Moment hierarchy for the spin-1 Heisenberg model on a six-coordinated trigonal net, J = (1, 1, 1)

Spins 1 sit on an infinite six-coordinated trigonal net. Its 3D cell has three sites (A1 to A3), and A1(1,0,0) is A1 shifted by (1,0,0) cells. Each cell's nine bonds form three symmetry classes:
class 1, J₁ = 1: A1–A2, A1–A3, A2–A3 (making triangles)
class 2, J₂ = 1: A1–A1(1,0,0), A2–A2(0,0,1), A3–A3(0,1,0) (making chains)
class 3, J₃ = 1: A1–A2(−1,1,−1), A1–A3(−1,1,1), A2–A3(1,1,1) (making chains)
H = Σ J Sᵢ·Sⱼ counts each bond once, with ħ = 1. Bound the ground-state energy per site, e.

Bounds and proved ranges are rounded outwards (lower ends down, upper ends up), and a tiny safety margin can shift even round values. Gaps and percentages come from the printed numbers.

Let c₁, c₂, c₃ be the means of ⟨S·S⟩ over each class. Then e = c₁ + c₂ + c₃. Adding angular momenta shows 2c₁ + 2c₂ + 2c₃ ≥ −7 on a six-arm star (A1, A2, A3, A1(1,0,0), A1(−1,0,0), A2(−1,1,−1), A3(−1,1,1)). Multiplying by 0.5 gives e ≥ −3.5000.

Any state bounds e from above. These repeat a unit along the given cell vectors, perhaps with commuting or disjoint gates on top, so that interval arithmetic can evaluate them on the infinite lattice.
optimized unit | repeated by | e ≤
twelve unentangled spins | (1,1,1) (1,−1,1) (1,−1,−1) | −2 + 10⁻⁶
twelve spins with 36 commuting gates exp(−iθSᶻSᶻ), one a bond, in local axes | (1,1,1) (1,−1,1) (1,−1,−1) | −2.2558
one 9-site and one 3-site cluster | (1,1,1) (1,−1,1) (1,−1,−1) | −2.0988
one 7-site, two 6-site and one 5-site cluster joined by six 3-site and three 2-site gates | (2,0,0) (0,2,0) (0,0,2) | −2.1665

The matrix ⟨P†Q⟩ over any list of operators is positive semidefinite in every state. A ground state averaged over symmetries keeps its energy, so entries can be equated under translations and 3 point operations, and many vanish or coincide by spin symmetries and time reversal. Optimizing over the remaining entries, or moments, is a semidefinite program, whose dual certificate is verified in interval arithmetic. The list is centred on A1, with 1 included, and reach is the sum of an operator's sites' distances from the centre, in bonds. For example, with A1, A2, A1(1,0,0) as sites 0 to 2, the matrix's real part, summed over components, includes
P \ Q | S₀ | S₁ | S₂ | iS₀×S₁ | iS₀×S₂
S₀ | 2 | c₁ | c₂ | −c₁ | −c₂
S₁ | c₁ | 2 | ⟨S₁·S₂⟩ | c₁ | 0
S₂ | c₂ | ⟨S₁·S₂⟩ | 2 | 0 | c₂
iS₀×S₁ | −c₁ | c₁ | 0 | 4 − c₁ − ⟨(S₀·S₁)²⟩ | 2⟨S₁·S₂⟩ − Re⟨(S₀·S₁)(S₀·S₂)⟩
iS₀×S₂ | −c₂ | 0 | c₂ | 2⟨S₁·S₂⟩ − Re⟨(S₀·S₁)(S₀·S₂)⟩ | 4 − c₂ − ⟨(S₀·S₂)²⟩

rung | operators added (how many) | moments | e ≥ | relative gap to −2.2558 | uncertified c₁, c₂, c₃ | seconds
1 | Sᵢ to reach 1 (7) | 17 | −5.0001 | 122% | −1.00, −2.00, −2.00 | <0.1
2 | Sᵢ·Sⱼ on bonds to reach 2 (7) | 39 | −5.0001 | 122% | −1.00, −2.00, −2.00 | <0.1
3 | Sᵢ×Sⱼ on bonds to reach 3 (35) | 769 | −3.0725 | 36% | −0.66, −1.21, −1.21 | 0.3
4 | rank-2 SᵢSⱼ on bonds to reach 2 (7) | 769 | −3.0725 | 36% | −0.66, −1.21, −1.21 | 0.3
5 | three-spin products to reach 2 (60) | 1315 | −3.0262 | 34% | −0.63, −1.20, −1.20 | 1
6 | Sᵢ to reach 2 (35); Sᵢ·Sⱼ on bonds to reach 4 (44); Sᵢ×Sⱼ on bonds to reach 4 (44); rank-2 SᵢSⱼ on bonds to reach 4 (44) | 3047 | −2.6385 | 17% | −0.63, −1.05, −0.96 | 11
Rank 2 is the symmetric traceless part of the tensor product. Three-spin products live on connected triples, as Sᵢ(Sⱼ·Sₖ) and Sᵢ·(Sⱼ×Sₖ). The levels of a two-arm star require 2c₂ ≥ −3, but rungs 1 and 2 have −4.00 and −4.00. Rung 3 has −2.42.

Starting from rung 5's −3.0262, each group of operators is either dropped or extended by one shell, and the extensions' gains were used to choose rung 6:
operators | e ≥ if dropped | next reach (how many) | moments | e ≥ if extended
Sᵢ | −3.3508 | 2 (35) | 2311 | −2.6500
Sᵢ·Sⱼ on bonds | −3.0504 | 3 (35) | 1610 | −3.0228
Sᵢ×Sⱼ on bonds | −4.3770 | 4 (44) | 1609 | −3.0197
rank-2 SᵢSⱼ on bonds | −3.0262 | 3 (35) | 1610 | −3.0262
three-spin products | −3.0725 | not run | – | –
Dropping Sᵢ×Sⱼ on bonds costs most, 1.3508 or 175% of that rung's gap. Of the extensions that were run, that of Sᵢ gains most, 0.3762 or 49% of that rung's gap.

Rung 6 raises the −3.5000 worked out above to −2.6385, with a separate certificate that isn't printed. So −2.6385 ≤ e ≤ −2.2558, which is 0.2558 to 0.6385 below the unentangled state's −2. Diagonalizing 9 sites with periods (1,1,−1) (1,0,1) (0,1,1) gives an uncertified −2.0000, which the upper bound rules out for the infinite lattice. Minimizing and maximizing a mean under rung 5 and e ≤ −2.2558 bounds it too.
symmetry-averaged mean | rung 6, uncertified | best trial state | proved range
c₁ | −0.626 | −0.556 | −0.915 to 0.238
c₂ | −1.049 | −1.136 | −1.480 to −0.220
c₃ | −0.964 | −0.564 | −1.480 to −0.220
S·S on A1–A2(−1,0,0) (2 steps) | 0.220 | not run | ≥ −1.121
S·S on A1–A2(−1,1,0) (2 steps) | 0.514 | not run | ≥ −0.723
S·S on A1–A2(−1,0,−1) (3 steps) | −0.115 | not run | not run
S·S on A1–A1(0,1,0) (3 steps) | −0.208 | not run | not run

At other values of J₂, rung 5 and a state with commuting gates, its repeating unit and angles chosen afresh for each row, give these bounds, beside the rung's uncertified means:
J₂ | e ≥ | e ≤ | relative gap | c₁ | c₂ | c₃ | S·S on A1–A2(−1,0,0)
0.25 | −2.2088 | −1.7837 | 24% | −0.68 | −0.91 | −1.30 | 0.43
0.5 | −2.4581 | −1.8917 | 30% | −0.66 | −1.06 | −1.26 | 0.47
0.75 | −2.7336 | −1.9777 | 38% | −0.65 | −1.14 | −1.23 | 0.48
1.25 | −3.3309 | −2.5305 | 32% | −0.62 | −1.24 | −1.17 | 0.49
1.5 | −3.6444 | −2.8401 | 28% | −0.60 | −1.27 | −1.14 | 0.49
2 | −4.2900 | −3.4450 | 25% | −0.58 | −1.31 | −1.09 | 0.49